Local energies for the transverse-field Ising model on the complete bipartite graph of 2 + 4 sites

The bonds ⟨ij⟩ are 1–3, 1–4, 1–5, 1–6, 2–3, 2–4, 2–5, 2–6. With Pauli matrices, H = Σ J ZᵢZⱼ − Σ h Xᵢ. Enclose the lowest eigenvalue E₀ for
  (a) J = −1; h = 2
  (b) J = −1; h = 1 on sites 1, 2 and 4 elsewhere
  (c) J = −1; h = 3

Bounds are rounded outwards (lower ones down, upper ones up). Percentages come from the rounded numbers as printed.

(a) No off-diagonal element is positive, so by Perron–Frobenius some ground state is nonnegative and has every symmetry. Up to the site permutations (3 4 5 6), (1 2) and (3 4), and flipping all spins, the amplitudes (with their weights) are ψ₁ on ↑↑↑↑↑↑ (2), ψ₂ on ↓↑↑↑↑↑ (4), ψ₃ on ↑↑↓↑↑↑ (8), ψ₄ on ↓↓↑↑↑↑ (2), ψ₅ on ↓↑↓↑↑↑ (16), ψ₆ on ↑↑↓↓↑↑ (12), ψ₇ on ↓↓↓↑↑↑ (8), ψ₈ on ↓↑↓↓↑↑ (12). The weight w counts the configurations that share an amplitude. H is symmetric for the squared norm Σ wψ², and ⟨H⟩ = Σ wψ(Hψ)/Σ wψ². On the amplitudes, H acts as
  (Hψ)₁ = −8ψ₁ − 4ψ₂ − 8ψ₃
  (Hψ)₂ = −2ψ₁ − 2ψ₄ − 8ψ₅
  (Hψ)₃ = −2ψ₁ − 4ψ₃ − 4ψ₅ − 6ψ₆
  (Hψ)₄ = −4ψ₂ + 8ψ₄ − 8ψ₇
  (Hψ)₅ = −2ψ₂ − 2ψ₃ − 2ψ₇ − 6ψ₈
  (Hψ)₆ = −4ψ₃ − 4ψ₇ − 4ψ₈
  (Hψ)₇ = −2ψ₄ − 4ψ₅ − 6ψ₆ + 4ψ₇
  (Hψ)₈ = −8ψ₅ − 4ψ₆
The row sums are −20, −12, −16, −4, −12, −12, −8, −12, so E₀ ≥ −20 (Gershgorin).

For any positive ψ, the lowest level is a weighted average of the entry-by-entry ratios Hψ/ψ, as the overlap of ψ with that nonnegative ground state shows. So the least ratio is a lower bound (Barta), while ⟨H⟩ is an upper bound. ψ = (6, 3, 3, 2, 2, 2, 2, 2) gives Hψ = (−84, −32, −44, −12, −28, −28, −16, −24), with ratios of about −14, −10.67, −14.67, −6, −14, −14, −8, −12. The least gives E₀ ≥ −44/3 ≥ −14.6667, and ⟨H⟩ = (−1008 − 384 − 1056 − 48 − 896 − 672 − 256 − 576)/(72 + 36 + 72 + 8 + 64 + 48 + 32 + 48) = −1224/95 ≤ −12.8842.

ψ = (19, 7, 10, 3, 6, 6, 4, 6) gives Hψ = (−260, −92, −138, −36, −78, −80, −50, −72), with ratios of about −13.68, −13.14, −13.8, −12, −13, −13.33, −12.5, −12. The least gives E₀ ≥ −69/5 = −13.8, and ⟨H⟩ = (−9880 − 2576 − 11040 − 216 − 7488 − 5760 − 1600 − 5184)/(722 + 196 + 800 + 18 + 576 + 432 + 128 + 432) = −5468/413 ≤ −13.2397.

Hence −13.8 ≤ E₀ ≤ −13.2397, a gap of 11% of the trial energy's depth below the best unsymmetrized configuration (at −8). Numerically (uncertified) E₀ ≈ −13.2949, so the lower bound has 90% of the slack.

(b) Now
  (Hψ)₁ = −8ψ₁ − 2ψ₂ − 16ψ₃
  (Hψ)₂ = −ψ₁ − ψ₄ − 16ψ₅
  (Hψ)₃ = −4ψ₁ − 4ψ₃ − 2ψ₅ − 12ψ₆
  (Hψ)₄ = −2ψ₂ + 8ψ₄ − 16ψ₇
  (Hψ)₅ = −4ψ₂ − ψ₃ − ψ₇ − 12ψ₈
  (Hψ)₆ = −8ψ₃ − 8ψ₇ − 2ψ₈
  (Hψ)₇ = −4ψ₄ − 2ψ₅ − 12ψ₆ + 4ψ₇
  (Hψ)₈ = −16ψ₅ − 2ψ₆
The row sums are −26, −18, −22, −10, −18, −18, −14, −18, so E₀ ≥ −26.

ψ = (6, 2, 4, 2, 2, 3, 2, 2) gives Hψ = (−116, −40, −80, −20, −38, −52, −40, −38), with ratios of about −19.33, −20, −20, −10, −19, −17.33, −20, −19. The least gives E₀ ≥ −20, and ⟨H⟩ = (−1392 − 320 − 2560 − 80 − 1216 − 1872 − 640 − 912)/(72 + 16 + 128 + 8 + 64 + 108 + 32 + 48) = −2248/119 ≤ −18.8907.

ψ = (14, 5, 9, 3, 5, 6, 4, 5) gives Hψ = (−266, −97, −174, −50, −93, −114, −78, −92), with ratios of about −19, −19.4, −19.33, −16.67, −18.6, −19, −19.5, −18.4. The least gives E₀ ≥ −39/2 = −19.5, and ⟨H⟩ = (−7448 − 1940 − 12528 − 300 − 7440 − 8208 − 2496 − 5520)/(392 + 100 + 648 + 18 + 400 + 432 + 128 + 300) = −740/39 ≤ −18.9743.

Hence −19.5 ≤ E₀ ≤ −18.9743, a gap of 4.8% of the trial energy's depth below the best unsymmetrized configuration (at −8). Numerically E₀ ≈ −18.9938, so the lower bound has 96% of the slack.

(c) Now
  (Hψ)₁ = −8ψ₁ − 6ψ₂ − 12ψ₃
  (Hψ)₂ = −3ψ₁ − 3ψ₄ − 12ψ₅
  (Hψ)₃ = −3ψ₁ − 4ψ₃ − 6ψ₅ − 9ψ₆
  (Hψ)₄ = −6ψ₂ + 8ψ₄ − 12ψ₇
  (Hψ)₅ = −3ψ₂ − 3ψ₃ − 3ψ₇ − 9ψ₈
  (Hψ)₆ = −6ψ₃ − 6ψ₇ − 6ψ₈
  (Hψ)₇ = −3ψ₄ − 6ψ₅ − 9ψ₆ + 4ψ₇
  (Hψ)₈ = −12ψ₅ − 6ψ₆
The row sums are −26, −18, −22, −10, −18, −18, −14, −18, so E₀ ≥ −26.

ψ = (6, 3, 4, 2, 3, 3, 3, 3) gives Hψ = (−114, −60, −79, −38, −57, −60, −39, −54), with ratios −19, −20, −19.75, −19, −19, −20, −13, −18. The least gives E₀ ≥ −20, and ⟨H⟩ = (−1368 − 720 − 2528 − 152 − 2736 − 2160 − 936 − 1944)/(72 + 36 + 128 + 8 + 144 + 108 + 72 + 108) = −3136/169 ≤ −18.5562.

ψ = (20, 10, 13, 6, 9, 9, 7, 9) gives Hψ = (−376, −186, −247, −96, −171, −174, −125, −162), with ratios of about −18.8, −18.6, −19, −16, −19, −19.33, −17.86, −18. The least gives E₀ ≥ −58/3 ≥ −19.3334, and ⟨H⟩ = (−15040 − 7440 − 25688 − 1152 − 24624 − 18792 − 7000 − 17496)/(800 + 400 + 1352 + 72 + 1296 + 972 + 392 + 972) = −431/23 ≤ −18.7391.

Hence −19.3334 ≤ E₀ ≤ −18.7391, a gap of 5.5% of the trial energy's depth below the best unsymmetrized configuration (at −8). Numerically E₀ ≈ −18.7539, so the lower bound has 98% of the slack.